A lower bound from overlapping impurity models for a C₁₂H₁₀ anion with two pentagons in the Hubbard model

The neutral parent is C₁₂H₁₀, with the SMILES [CH2]C=CC1=CC2=CC([CH2])=CC2=C1. Its 12 carbons, numbered in that order, have one π orbital each, and the 13 bonds are 1–2–…–9, 10–11–12, 4–12, 6–11 and 8–10. The Hamiltonian is H = −t Σ hᵢⱼ + U Σ nᵢ↑nᵢ↓, where hᵢⱼ = Σσ (c†ᵢσ cⱼσ + h.c.) hops along a bond. Here t = 1 and U = 1.5, so energies are in units of t.

We bound E₀, the lowest energy of this finite lattice model with 13 π electrons, by writing H as small impurity models plus free electrons.

Bounds are rounded outwards (lower ones down, upper ones up). Gaps and their percentages come from the printed numbers.

The Hückel levels are −2.425, −1.838, −1.370, −1, −0.825, 0 (twice), 0.341, 1.253, 1.812, 2 and 2.053, so 13 free electrons leave an open shell, with three in the two orbitals at 0. The best determinant found gives −9.829 and a Lanczos vector of spin 1/2 over 731,808 determinants gives E₀ ≤ −10.229. The difference, 0.400, serves as the correlation energy.

Let P be the spin-summed density matrix of free electrons at a temperature τ. For τ = 0.3, the best of seven tried for single atoms, the chemical potential is 0.13 and the occupations, each rounded from its full value, are over 1.99 (×2), 1.99, 1.95, 1.92, 1.21 (×2), 0.66, 0.05, 0.01 and under 0.01 (×2). In P, atom i is tied to just one other orbital, its bath fᵢ ∝ Σ Pᵢⱼcⱼ over j ≠ i. Since 1.5n↑n↓ = 0.75(n − 1)² + 0.75(n − 1), we take from H, for each atom, the two-orbital piece 0.75(nᵢ − 1)² − vΣσ(c†ᵢσfᵢσ + h.c.) + a(nᵢ − 1) + b(Σσ f†ᵢσfᵢσ − 1), with fᵢ normalized. What remains has no interaction, and the lowest energies of all the parts add up to a lower bound, although the fᵢ overlap. A piece's lowest energy is taken over all electron numbers. Below, fᵢ is row i of 100P, rounded and without its smallest entries, for the first of the equivalent atoms; v, a and b are tuned; and the slack is the piece's mean in the symmetry-averaged trial state less its bound.

atoms | fᵢ ∝ | v | a | b | energy ≥ | slack
1 | 74c₂ − 15c₄ − 6c₃ + 4c₆ + 4c₁₁ + 3c₉ | 0.21 | −0.4 | −0.12 | −0.2027 | 0.075
2 | 74c₁ + 59c₃ − 11c₅ − 11c₁₂ − 3c₄ + 3c₆ + 3c₁₁ | 0.66 | −0.18 | −0.04 | −1.0014 | 0.033
3 | 59c₂ + 52c₄ − 9c₆ − 9c₁₁ − 6c₁ + 4c₇ + 4c₈ − 4c₉ + 4c₁₀ | 0.24 | −0.35 | −0.15 | −0.2421 | 0.092
4 | 54c₅ + 54c₁₂ + 52c₃ − 15c₁ − 10c₆ − 10c₁₁ − 7c₇ − 7c₁₀ + 6c₉ + 5c₈ − 3c₂ | 0.5 | −0.24 | −0.11 | −0.6969 | 0.049
5, 12 | 55c₆ + 54c₄ − 14c₁₂ − 11c₂ − 10c₁₁ − 7c₁₀ − 6c₈ + 5c₉ | 0.26 | −0.39 | −0.17 | −0.2763 | 0.125
6, 11 | 56c₇ + 55c₅ + 44c₁₁ − 12c₉ − 10c₄ − 10c₁₂ − 9c₃ − 9c₈ − 9c₁₀ + 4c₁ + 3c₂ | 0.49 | −0.32 | −0.16 | −0.6801 | 0.052
7, 10 | 56c₆ + 51c₈ − 14c₁₀ − 9c₁₁ − 7c₄ − 7c₁₂ + 4c₃ | 0.25 | −0.39 | −0.16 | −0.2609 | 0.128
8 | 63c₉ + 51c₇ + 51c₁₀ − 9c₆ − 9c₁₁ − 6c₅ − 6c₁₂ + 5c₄ + 4c₃ | 0.62 | −0.2 | −0.08 | −0.9236 | 0.044
9 | 63c₈ − 12c₆ − 12c₁₁ + 6c₄ + 5c₅ + 5c₁₂ − 4c₃ + 3c₁ | 0.19 | −0.38 | −0.1 | −0.1725 | 0.071

The 12 pieces add up to at least −5.6738. H's one-body matrix less theirs has eigenvalues e = −1.104, −0.559, −0.031, 0.210, 0.359, 0.435, 0.436, 0.438, 0.763, 1.322, 1.596 and 1.664, and the remainder is Σ e(n − 1) over those orbitals, plus (U/2)(13 − 12) = 0.75. With 13 electrons Σ e(n − 1) is at least −6.474, so E₀ ≥ 0.75 − 6.474 − 5.6738 = −11.3978. The 12 pieces' slacks add up to 0.974, which is 83% of the 1.1688 between this and the upper bound.

With P unrounded, τ sets how far the baths reach. A piece can also be a bond with its baths (orthogonalized to it and each other), any one-body terms and tuned shares of U. Each bound is found and verified in about 0.5 s for atoms and 1.7 s for bonds, and gaps are shares of the correlation energy.

τ | neighbours' share of Σ Pᵢⱼ², i ≠ j | E₀ ≥ from 12 atoms | gap | E₀ ≥ from 13 bonds | gap
0.1 | 88% | −11.488 | 315% | −10.758 | 132%
0.2 | 92% | −11.436 | 302% | −10.783 | 139%
0.3 | 94% | −11.414 | 296% | −10.772 | 136%
0.5 | 96% | −11.420 | 298% | −10.751 | 131%
0.7 | 98% | −11.496 | 317% | −10.765 | 134%
1 | 99% | −11.593 | 341% | −10.795 | 142%
2 | 99.8% | −11.668 | 360% | −10.824 | 149%

At τ = 0.5, the 18 connected triples with their baths (up to six orbitals, 50 s) give E₀ ≥ −10.469, a gap of 60%. Without baths, the bounds and gaps are −13.417 (797%) for atoms, −12.553 (581%) for bonds, −11.643 (354%) for triples and −11.097 (217%) for connected sets of four. At best, −10.469 ≤ E₀ ≤ −10.229. At other U, the best of those temperatures give:

U | best determinant | E₀ ≤ | τ | E₀ ≥ from atoms | gap | τ | E₀ ≥ from bonds | gap
0.5 | −13.186 | −13.241 | 0.1 | −13.562 | 584% | 0.1 | −13.393 | 276%
1 | −11.470 | −11.680 | 0.1 | −12.435 | 360% | 0.1 | −12.012 | 158%
2 | −8.266 | −8.881 | 0.5 | −10.378 | 243% | 0.7 | −9.533 | 106%
4 | −2.990 | −4.357 | 1 | −6.663 | 169% | 1 | −5.354 | 73%
8 | 3.748 | 2.125 | 2 | −0.804 | 180% | 2 | 0.717 | 87%